Error bounds on the occupation of 4π in MgS⁻

MgS⁻ has a bond of 2.22 Å, with z pointing from Mg to S. Ĥ is the Coulomb Hamiltonian of 9 electrons (20 more are frozen) in 8 orbitals: 7σ² 8σ² 3π⁴ 9σ¹ of Hartree–Fock (ROHF) in aug-cc-pVDZ, and the 3 virtual combinations closest to the ANO-RCC-MB space. Its rounded integrals define a finite-basis problem, not the continuum one. Energies are in mEh, with totals counted from E(ROHF) = −597.194 Eh. The spin-averaged Fock levels are 7σ −612 (84% on S), 8σ −161 (83% on S), 3π −106 (88% on S), 9σ 38 (94% on Mg), 4π 267 (89% on Mg) and 10σ 420 (74% on Mg). Percentages are uncertified weights of orbitals on atoms and, below, of vectors in excitations i → a of the ROHF determinant (only the largest are listed).

ψ is the lowest of 616 ²A₁ states (in C₂v), and A is the occupation of 4π, the number of electrons in that shell. Operators are projected on these states. Atomic orbitals are the valence ANO-RCC-MB functions, projected on the active orbitals and Löwdin-orthogonalized. Enclose ⟨A⟩ in ψ from the means E, a and standard deviations σ, Δ of Ĥ, A in trial states φ: configuration interaction truncated by excitation rank. A sharp floor under the second level may be used. Bounds are rounded outwards. Widths are taken from the printed bounds; other table entries, intermediate steps and diagnostics use unrounded values.

As an exception, ratios quoted in the text come from the printed numbers. Bounds on sin θ are rounded up, and the worst-case cos θ down.

The one-electron matrix of A has the rounded eigenvalues 0 (×6), 1 (×2). Filling the unrounded ones from either end with 5 up spins and 4 down spins gives A₋ = 0 ≤ A ≤ A₊ = 4. The determinant is an eigenstate of A, with Δ = 0, and its σ² = 137² is 23% 3π² → 4π², 18% 8σ 3π → 4π 10σ and 13% 7σ 3π → 4π 10σ. The second ²A₁ level (66% 8σ → 9σ), rounded down, is β = 73. A verified Cholesky factorization of Ĥ − β plus a rank-one term proves that only ψ lies below it (this step needs the whole matrix, and is not timed below).

Write ψ = φ cos θ + χ sin θ, with χ ⊥ φ. Any admixture of levels above β adds to the spread of φ's energy, so (Temple, Eckart) tan θ ≤ σ/(β − E), which for CISD is 57.13/(73 + 27.2): at worst, sin θ = 0.496 and cos θ = 0.8683. If B ⪰ 0 has mean b in φ, Cauchy–Schwarz gives ⟨B⟩ ≥ ⟨ψ|B|φ⟩²/b ≥ (b cos θ − Δ sin θ)²/b for a positive bracket (Weinhold). Here a = 0.063 and Δ = 0.3017. For B = A the bracket is 0.063×0.8683 − 0.3017×0.496 = −0.095, which adds nothing to A₋. For B = 4 − A the bracket is 3.937×0.8683 − 0.3017×0.496 = 3.269, so ⟨A⟩ ≤ 4 − 3.269²/3.937 ≈ 1.29.

The same steps for each trial state, with the milliseconds taken to find it, give:
φ | dimension | ms | E | σ | a | Δ | sin θ ≤ | lower | upper
ROHF | 1 | <0.1 | 0.0 | 137 | 0.000 | 0 | 0.883 | A₋ | 3.12
CIS | 12 | 0.4 | −1.3 | 136 | 0.001 | 0.0308 | 0.879 | A₋ | 3.11
CISD | 79 | 0.8 | −27.2 | 57.1 | 0.063 | 0.302 | 0.496 | A₋ | 1.29
CISDT | 258 | 5 | −29.2 | 18.9 | 0.076 | 0.339 | 0.182 | A₋ | 0.33
CISDTQ | 478 | 19 | −29.4 | 11.4 | 0.077 | 0.341 | 0.111 | 0.01 | 0.20
CISDTQ5 | 588 | 33 | −29.5 | 2.28 | 0.077 | 0.342 | 0.0223 | 0.062 | 0.095
CISDTQ56 | 614 | 33 | −29.5 | 0.0589 | 0.07744 | 0.343 | 0.000575 | 0.07705 | 0.07784

The width at CISDTQ56 is 1.0% of 0.0774, the distance from ROHF's 0 to the uncertified true 0.0774.

Diagonalization (uncertified) gives E₀ = −29.45 and ⟨A⟩ = 0.077444, and locates the slack. For some of the trial states, the table compares the bound on sin θ that an exact E₀ would allow with the true value, and then shows what the error χ is made of and how much it changes ⟨A⟩:
φ | E − E₀ | Eckart's √((E − E₀)/(β − E₀)) | true sin θ | χ | cosine of χ and (A − a)φ | linear term, sin 2θ ⟨χ, Aφ⟩ | ⟨A⟩ − a
CISD | 2.3 | 0.15 | 0.050 | 71% triples | 0.32 | 0.0097 | 0.015
CISDT | 0.25 | 0.050 | 0.015 | 74% quadruples | 0.099 | 0.0010 | 0.0015
CISDTQ | 0.063 | 0.025 | 0.0061 | 85% 5-fold excitations | 0.099 | 0.00041 | 0.00053
CISDTQ5 | 0.0018 | 0.0043 | 0.00085 | 92% 6-fold excitations | 0.038 | 2.2×10⁻⁵ | 2.5×10⁻⁵

At CISDT, the bound on sin θ is 12 times the truth: it allows for an error only 102 above E₀, while the root-mean-square excitation is 1260. For CISDT, (A − a)φ is 79% doubles and χ mainly quadruples, and taking the two as parallel overstates the linear term 10-fold.

With CISDTQ56's sin θ ≤ 0.000575, other observables are bounded too:
observable | range | ROHF | a | Δ | lower | upper
dipole moment μ_z, Σqz over all charges q, about the centre of nuclear charge (in D) | [−20.1, 68.3] | −3.247 | −1.803 | 7.34 | −1.812 | −1.794
mean square charge of S, (n − 6)², where n counts the electrons in its valence atomic orbitals | [0, 25] | 1.7536 | 1.2380 | 1.33 | 1.2364 | 1.2396

Varying Mg–S, with new orbitals, CISDTQ56 gives:
Mg–S | β − E | σ | sin θ ≤ | range | a | Δ | lower | upper
1.90 Å | 125 | 0.0350 | 0.000280 | [0, 4] | 0.06215 | 0.316 | 0.06197 | 0.06233
2.22 Å | 102 | 0.0589 | 0.000575 | [0, 4] | 0.07744 | 0.343 | 0.07705 | 0.07784
2.60 Å | 70 | 0.0906 | 0.00131 | [0, 4] | 0.0996 | 0.375 | 0.0986 | 0.1006
3.60 Å | 69 | 0.00449 | 6.51×10⁻⁵ | [0, 4] | 0.10975 | 0.450 | 0.10968 | 0.10981

So ⟨A⟩ rises at each step from 1.90 Å to 3.60 Å.